Bounds on the lowest ²Σ⁺ and ⁴Σ⁺ levels of LiHe₂⁴⁺ (line with spacings R and 2R, R = 1 bohr)

Three electrons move in the continuum around fixed nuclei: He(1), Li and He(2) lie on a line in that order, with spacings R and 2R, where R = 1. In atomic units Ĥ = h₁ + h₂ + h₃ + 1/r₁₂ + 1/r₁₃ + 1/r₂₃, with h = −∇²/2 − 2/r_He(1) − 3/r_Li − 2/r_He(2). Energies omit the nuclear repulsion, 6/1 + 6/2 + 4/3 ≈ 10.333. The point group is C∞v, of whose rotations about the z axis only multiples of 45° are used to sort the states. In each of the sectors ²Σ⁺ (totally symmetric) and ⁴Σ⁺, the levels are E₀ ≤ E₁ ≤ …, with each multiplet counted once. Enclose E₀.

Bounds are rounded outwards (lower ones and ρ down, upper ones up). Percentage gaps come from the printed numbers.

The simplest bound unites the centres. With the hydrogen-like g_A = −∇²/2 − 7/r_A, h = (2/7)g_He(1) + (3/7)g_Li + (2/7)g_He(2), so dropping the repulsion and filling each g's shells gives at least −55.125 for doublets (1s² 2s) and −36.75 for quartets (1s 2s 2p). The states of h below −1.28 are counted by the eigenvalues above 1 of its Birman–Schwinger kernel. Expanding that in 1950 Sturmians, with a bound on the rest, shows that eigenvalue number 26 is at most 0.982, so there are only 25: 9×σ + 5×π + 2×δ + φ. Gaussian orbitals |i⟩ approximate those, and δ + 5×σ + 3×π more allow for correlation. Bounds on their residuals prove h ≥ Σ eᵢ|i⟩⟨i| − 1.28(1 − P), where P projects on all 38. These are the main ones used below, with their radius about the centre of charge, their mean inverse distance from each kind of centre (which shows where they sit) and their e:

orbital | √⟨r²⟩ | ⟨1/r_He(1)⟩ | ⟨1/r_Li⟩ | ⟨1/r_He(2)⟩ | e
1σ | 0.713 | 1.18 | 2.90 | 0.48 | −7.603
2σ | 1.35 | 2.03 | 1.23 | 0.44 | −4.882
3σ | 1.73 | 0.48 | 0.66 | 1.85 | −4.208
1π | 1.39 | 0.80 | 0.98 | 0.44 | −3.408
4σ | 1.7 | 0.58 | 0.90 | 0.76 | −2.937
5σ | 2.0 | 0.70 | 0.70 | 0.58 | −2.277
1δ | 2.2 | 0.49 | 0.55 | 0.39 | −2.017
1φ | 3.2 | 0.34 | 0.36 | 0.30 | −1.314

Without repulsion a configuration has its bare energy, the sum of its e. Bazley's projection restores part of the repulsion: by Cauchy–Schwarz, 1/r₁₂ is at least the operator that is (Q r₁₂ Q)⁻¹ on a set Q of orbital pairs and 0 elsewhere. One use of it is to split Ĥ into pairs, as half the sum of hᵢ + hⱼ + 2/rᵢⱼ. Each term is then above −10.921 (³Σ⁺) as a triplet and −12.270 (¹Σ⁺) as a singlet. That gives (3/4)(−10.921 − 12.270) ≥ −17.394 for doublets, which have on average 3/2 pairs of each kind, and (3/2)(−10.921) ≥ −16.382 for quartets, whose three pairs are all triplets. With the three projected repulsions kept together, a state with an electron outside P is only known to lie above the other two electrons' bound plus that electron's −1.28. That is a ceiling on the bounds, at −13.650 − 1.28 = −14.930 for doublets and −11.635 − 1.28 = −12.915 for quartets. With all pairs in Q, the sectors with the lowest bounds are:

sector | lowest configuration | bare | configurations | E₀ ≥
²Σ⁺ | (1σ)² 2σ | −7.603 − 7.603 − 4.882 = −20.088 | 2189 | −16.943
²Π | (1σ)² 1π | −7.603 − 7.603 − 3.408 = −18.614 | 3086 | −15.542
²Δ | (1σ)² 1δ | −7.603 − 7.603 − 2.017 = −17.223 | 2243 | ceiling
²Φ | (1σ)² 1φ | −7.603 − 7.603 − 1.314 = −16.520 | 1483 | ceiling
⁴Σ⁺ | 1σ 2σ 3σ | −7.603 − 4.882 − 4.208 = −16.693 | 906 | −14.906
⁴Π | 1σ 2σ 1π | −7.603 − 4.882 − 3.408 = −15.893 | 1444 | −13.674
⁴Δ | 1σ 2σ 1δ | −7.603 − 4.882 − 2.017 = −14.502 | 1030 | ceiling
⁴Σ⁻ | 1σ (1π)² | −7.603 − 3.408 − 3.408 = −14.419 | 710 | ceiling
⁴Φ | 1σ 2σ 1φ | −7.603 − 4.882 − 1.314 = −13.799 | 674 | ceiling

The next bare energies in ²Σ⁺ are (1σ)² 3σ at −19.414, (1σ)² 4σ at −18.143 and (1σ)² 5σ at −17.483. The next bare energies in ⁴Σ⁺ are 1σ 2σ 4σ at −15.422, 1σ 2σ 5σ at −14.762 and 1σ 3σ 4σ at −14.748. With Q limited to pairs of the lowest orbitals (29 s in all), the ceiling and the first two levels' bounds are:

orbitals | ²Σ⁺ ceiling | E₀ ≥ | E₁ ≥ | ⁴Σ⁺ ceiling | E₀ ≥ | E₁ ≥
2 | −15.119 | −18.048 | −17.048 | −13.092 | −15.915 | −14.750
3 | −15.103 | −17.163 | −16.872 | −12.982 | −15.025 | −14.640
5 | −15.095 | −17.155 | −16.864 | −12.982 | −15.025 | −14.640
8 | −15.062 | −17.113 | −16.824 | −12.971 | −15.005 | −13.969
12 | −15.055 | −17.090 | −16.790 | −12.956 | −14.973 | −13.538
18 | −15.043 | −17.076 | −16.769 | −12.954 | −14.967 | −13.505
25 | −15.041 | −17.071 | −16.766 | −12.952 | −14.963 | −13.502
31 | −15.006 | −17.031 | −16.683 | −12.938 | −14.938 | −13.478
38 | −14.930 | −16.943 | −16.572 | −12.915 | −14.906 | −13.426

For a normalized ψ of K symmetrized correlated Gaussians, λ = ⟨Ĥ⟩ is an upper bound and r = (Ĥ − λ)ψ is the residual. If λ < ρ ≤ E₁, then (Ĥ − E₀)(Ĥ − ρ) ≥ 0, which gives Temple's E₀ ≥ λ − ‖r‖²/(ρ − λ). Even with half its kinetic energy, h is certified to stay above −13.3. So with T the electrons' kinetic energy and any s > 0, Ĥ + c ≥ (T + s)/2 for c = 39.9 + s/2. Dividing the product by Ĥ + c discounts the residual's short wavelengths, and gives the weighted bound E₀ ≥ λ − μ(ρ + c)/(ρ − λ) for a certified μ ≥ 2⟨r|(T + s)⁻¹|r⟩. Both norms are rounded up far enough to cover the rounding of λ.

²Σ⁺ has ρ = −16.572, s = 10 and c = 44.9:

K | λ | ‖r‖² | μ | Temple's bound | weighted bound | seconds
4 | −16.465 | 38.5 | 0.474 | no bound | no bound | 0.3
8 | −16.649 | 27.6 | 0.208 | −375.1 | −93.172 | 1.1
16 | −16.736 | 16.8 | 0.0941 | −119.2 | −32.991 | 1.9
32 | −16.787 | 13.0 | 0.0470 | −77.3 | −22.980 | 4.1
64 | −16.805 | 8.67 | 0.0140 | −54.1 | −18.508 | 11
128 | −16.810 | 4.65 | 0.00385 | −36.4 | −17.269 | 34
256 | −16.8123 | 2.22 | 0.000782 | −26.06 | −16.9045 | 140

In the last row ρ − λ = 0.2403, so the weighted bound subtracts 0.000782·28.328/0.2403 ≤ 0.0922.

⁴Σ⁺ has ρ = −13.426, s = 10 and c = 44.9:

K | λ | ‖r‖² | μ | Temple's bound | weighted bound | seconds
4 | −14.539 | 35.9 | 0.484 | −46.8 | −28.226 | 0.2
8 | −14.719 | 27.0 | 0.221 | −35.7 | −20.099 | 0.5
16 | −14.822 | 16.4 | 0.0785 | −26.6 | −16.592 | 1.4
32 | −14.860 | 10.9 | 0.0263 | −22.47 | −15.438 | 3.4
64 | −14.871 | 5.52 | 0.00673 | −18.70 | −15.018 | 9.5
128 | −14.8741 | 2.97 | 0.00150 | −16.93 | −14.9068 | 33
256 | −14.87477 | 1.42 | 0.000315 | −15.855 | −14.88162 | 110

In the last row ρ − λ = 1.44877, so the weighted bound subtracts 0.000315·31.474/1.44877 ≤ 0.00685.

Here are the lower bounds together. In brackets is each one's gap to the best upper bound, relative to the ionization energy (the ion's ground energy, from a separate trial function, less this level's upper bound: −13.527 + 16.812 = 3.285 for ²Σ⁺) and the mean electron repulsion (1.749 for ⁴Σ⁺).

method | ²Σ⁺ | ⁴Σ⁺
united centres | −55.125 (1166%) | −36.75 (1251%)
bare | −20.088 (100%) | −16.693 (104%)
pairs | −17.394 (18%) | −16.382 (86%)
Bazley, 38 orbitals | −16.943 (4.0%) | −14.906 (1.8%)
Temple | −26.06 (282%) | −15.855 (56%)
weighted | −16.9045 (2.8%) | −14.88162 (0.39%)
E₀ ∈ | [−16.9045, −16.8123] | [−14.88162, −14.87477]

⁴Σ⁺ − ²Σ⁺ is in [1.93068, 2.02973], and the first row whose bound on ⁴Σ⁺ proves that order is "bare". Adding at least 10.333 for the centres puts ²Σ⁺ above −6.572, at least 2.650 above separated ground-state Li⁺ + He⁺ + He²⁺ (at most −(3 − 5/16)² − 2 ≤ −9.222, by a screened 1s² trial function). Adding at least 10.333 for the centres puts ⁴Σ⁺ above −4.549, at least 3.951 above separated ground-state Li²⁺ + He⁺ + He⁺ (−9/2 − 2 − 2 = −8.5). The lowest doublet is ²Σ⁺, as the same methods give ²Π ≥ −15.542 and at least −14.930 in every other sector. The lowest quartet is ⁴Σ⁺, as the same methods give ⁴Π ≥ −13.674 and at least −12.915 in every other sector. The last trial functions have these means, which are not bounds (Σ runs over the electrons or their pairs, and equivalent centres are averaged):

state | kinetic energy | r₁₂ | Σ1/rᵢⱼ | Σ1/r_He(1) | Σ1/r_Li | Σ1/r_He(2)
²Σ⁺ | 9.296 | 1.72 | 2.578 | 3.101 | 5.692 | 2.704
⁴Σ⁺ | 10.138 | 2.13 | 1.749 | 3.591 | 4.625 | 2.852